Ising network of five spins with a staggered mode

With Pauli matrices X, Y, Z, and no cut-off on the quanta, whose energy is the unit,
H = h + a†a + gV(a + a†), g = 0.4,
h = X₁ + X₂ + X₃ + X₄ + X₅ + Z₁Z₂ + Z₁Z₄ + Z₂Z₃ + Z₂Z₅ + Z₃Z₄ + Z₄Z₅,
V = Z₁ − Z₂ + Z₃ − Z₄ + Z₅.
Enclose the lowest energy E.

Bounds are rounded outwards (lower ones down, upper ones up). Gaps come from the printed numbers.

h has the lowest level −7.180. With |A|² = A†A, dropping |a + gV|² leaves h − 0.16V² ≥ −10.713, where
V² = 5 − 2(Z₁Z₂ − Z₁Z₃ + Z₁Z₄ − Z₁Z₅ + Z₂Z₃ − Z₂Z₄ + Z₂Z₅ + Z₃Z₄ − Z₃Z₅ + Z₄Z₅).
The bound ignores the commutators
C = [h, V] = −2i(Y₁ − Y₂ + Y₃ − Y₄ + Y₅),
D = [V, C] = −4(X₁ + X₂ + X₃ + X₄ + X₅),
C†C = 20 − 8(Y₁Y₂ − Y₁Y₃ + Y₁Y₄ − Y₁Y₅ + Y₂Y₃ − Y₂Y₄ + Y₂Y₅ + Y₃Y₄ − Y₃Y₅ + Y₄Y₅).

Eigenstates have ⟨[H, Va]⟩ = ⟨(C − V)a − gV²⟩ = 0. Adding cg times this and its adjoint turns the square into |a + g(1 − c)V − gcC|², and leaves h − g²[(1 + c²)V² − c(1 − c)D + c²C†C]. Its lowest level, a lower bound on E for any c, is at least −10.697 at c = 0.02, −10.692 at 0.03, −10.685 at 0.05, −10.696 at 0.1 and −10.746 at 0.15 (near the best of eleven values tried, 10 ms in all). For c = 0.05 the operator is
h − 0.1604V² + 0.0076D − 0.0004C†C = −0.81 + 0.9696(X₁ + X₂ + X₃ + X₄ + X₅) + 0.0032(Y₁Y₂ − Y₁Y₃ + Y₁Y₄ − Y₁Y₅ + Y₂Y₃ − Y₂Y₄ + Y₂Y₅ + Y₃Y₄ − Y₃Y₅ + Y₄Y₅) + 1.3208(Z₁Z₂ + Z₁Z₄ + Z₂Z₃ + Z₂Z₅ + Z₃Z₄ + Z₄Z₅) − 0.3208(Z₁Z₃ + Z₁Z₅ + Z₂Z₄ + Z₃Z₅).

The adiabatic bound works with the coordinate q = (a + a†)/2 instead. The zero-point energy of an oscillator of frequency κ gives a†a ≥ (1 − κ²)q² − (1 − κ)/2, and what is left can be minimized at each q. The lowest level of h + 0.8qV is concave in q, so it lies above its chords, and its slope is at most 4 in size. At q = 0, ±0.4, …, ±2.4 it is at least −7.181, −8.552, −10.042, −11.557, −13.088, −14.631, −16.183. With κ = 0.05 the worst piece is −6.916 − 3.8575q + 0.9975q² − 0.475, at q ≈ 1.934, so E ≥ −11.121. A finer and wider grid gives −11.120 at κ = 0.05, and a coherent state at q = 1.9 gives E ≤ −10.633.

Ritz gives −8.504 with 1 quantum, −9.280 with 2, −10.108 with 4, −10.595 with 8 and −10.6416534 with 16. From below, E ≥ x if every 32×32 pivot Fₙ = h + n − x − (n + 1)g²VFₙ₊₁⁻¹V is positive, where a completed square shows Fₙ ≥ n/2 for large n. With that and Ritz at 35 quanta, E is in [−10.6416593, −10.6416592] (0.1 s). Relative to the shift from h's level (≈ 3.46) the gaps are 2.1% (square), 1.3% (commutator) and 14% (adiabatic).

uncertified means | h | V² | D | C†C
lowest level at c = 0 | −6.99 | 23.27 | 5.93 | 16.52
at c = 0.05 | −6.97 | 23.40 | 5.70 | 16.86
Ritz state, with ⟨a†a⟩ ≈ 3.7 | −6.90 | 23.65 | 5.15 | 19.48

As g varies, with the lower bounds on the left:
g | square | commutator (c) | adiabatic (κ) | E | coherent state
0.1 | −7.383 | −7.378 (0.1) | −7.618 (0.55) | [−7.357, −7.356] | −7.306
0.2 | −8.012 | −7.995 (0.1) | −8.359 (0.25) | [−7.947, −7.946] | −7.925
0.3 | −9.110 | −9.087 (0.1) | −9.497 (0.1) | [−9.035, −9.034] | −9.026
0.4 | −10.713 | −10.685 (0.05) | −11.120 (0.05) | [−10.642, −10.641] | −10.633
0.6 | −15.484 | −15.457 (0.03) | −15.917 (0.05) | [−15.424, −15.423] | −15.417
0.8 | −22.336 | −22.313 (0.03) | −22.786 (0) | [−22.288, −22.287] | −22.284